The saturation field of the spin-3/2 XX chain with biquadratic exchange

Each site n ∈ ℤ has a spin Sₙ of length 3/2 (ħ = 1), and

H = H₀ − h Sᶻ_total, with H₀ = Σₙ [SˣₙSˣₙ₊₁ + SʸₙSʸₙ₊₁ − 0.1 (Sₙ·Sₙ₊₁)²].

Bracket h_sat, the least h at which the polarized state is a ground state.

Bounds and percentage ranges are rounded outwards (lower ends down, upper ends up). Excesses come from the printed numbers.

The polarized state has ⟨H₀⟩ = −0.50625 per site. A magnon (one spin lowered by a step) of momentum k costs h + T(k), with T(k) = 0.45 + 2.55 cos k.

With u = cos k, h + T = h + 2.55u + 0.45. This is h + 3 at k = 0 and h − 2.1 at k = π. Over all k, the largest root in h occurs at k = π. Below it a magnon lowers the energy, so h_sat ≥ h₁ = 2.1, where h + T = 2.55(u + 1).

N magnons that change H₀ by E prove h_sat ≥ −E/N. A site named twice is lowered twice. On Bloch sums of the magnon pairs S₁S₁, S₁S₂, S₁S₃ and S₁S₄ with momentum 0, H₀ changes by [[−0.3, 2.1√3, 0, 0], [2.1√3, 0.35, 2.55, 0], [0, 2.55, 0.9, 2.55], [0, 0, 2.55, 0.9]], with lowest level at most −4.4324, so h_sat ≥ 2.2162, above h₁. Each row below limits the span from the first magnon to the last, in sites, which cramps the larger N.

N | greatest span | states | momentum | mean span | h_sat ≥ | above h₁?
2 | 48 | 49 | 0 | 1.4 | 2.2707 | yes
3 | 24 | 325 | π | 3.0 | 2.3137 | yes
4 | 12 | 454 | 0 | 4.7 | 2.3295 | yes
5 | 8 | 478 | π | 5.0 | 2.3185 | yes
6 | 6 | 392 | 0 | 4.7 | 2.2068 | yes

The four magnons favour S₁S₂S₃S₄ (4.6%), S₁S₂S₄S₅ (3.0%) and S₁S₂S₃S₅ (2.8%), with the rest spread over other configurations. A matrix-product state of bond dimension 16 has ⟨H₀⟩ ≤ −2.01609 and ⟨Sᶻ⟩ ≥ 0.87091 per site, which gives h_sat ≥ (−0.50625 + 2.01609)/(1.5 − 0.87091) ≥ 2.4000.

From above, H is the sum of the translates of

K = Sˣ₁Sˣ₂ + Sʸ₁Sʸ₂ − (1/10) (S₁·S₂)² − h[(1/2) (Sᶻ₁ + Sᶻ₂)],

whose polarized state lies below all its states with 1, 2, 3 and 4 magnons beyond h ≈ 2.100, 2.6971, 2.413 and 1.349 respectively (no larger number needs more than the highest of these), so h_sat ≤ 2.698. Longer runs of sites, and added terms that cancel between translates, give these upper bounds:

cluster | equal shares | best terms added | excess over 2.4000 | time
S₁S₂ | 2.698 | 2.698 | 12% | 0.05 s
S₁S₂S₃ | 2.687 | 2.505 | 4.4% | 0.1 s
S₁…S₄ | 2.668 | 2.477 | 3.2% | 0.2 s

So 2.4000 ≤ h_sat ≤ 2.477, which exceeds h₁ by 14.2 to 18.0%. The lower bound comes from the matrix-product state, and the upper from the row S₁…S₄, by separate certificates that are not printed.

With coupling g on (Sₙ·Sₙ₊₁)², and 2, 3 and 4 magnons kept within spans of only 32, 16 and 10 sites, which can understate or hide their binding:

g | h₁ | reached at | from 2 to 4 magnons | best upper bound on S₁…S₄
−0.05 | 2.55 | k = π | no clear gain | 2.5617
−0.15 | 1.65 | k = π | 2.2784 (N = 4) | 2.5063
−0.2 | 1.2 | k = π | 2.3095 (N = 3) | 2.5917
−0.3 | 0.3 | k = π | 2.5228 (N = 3) | 2.8262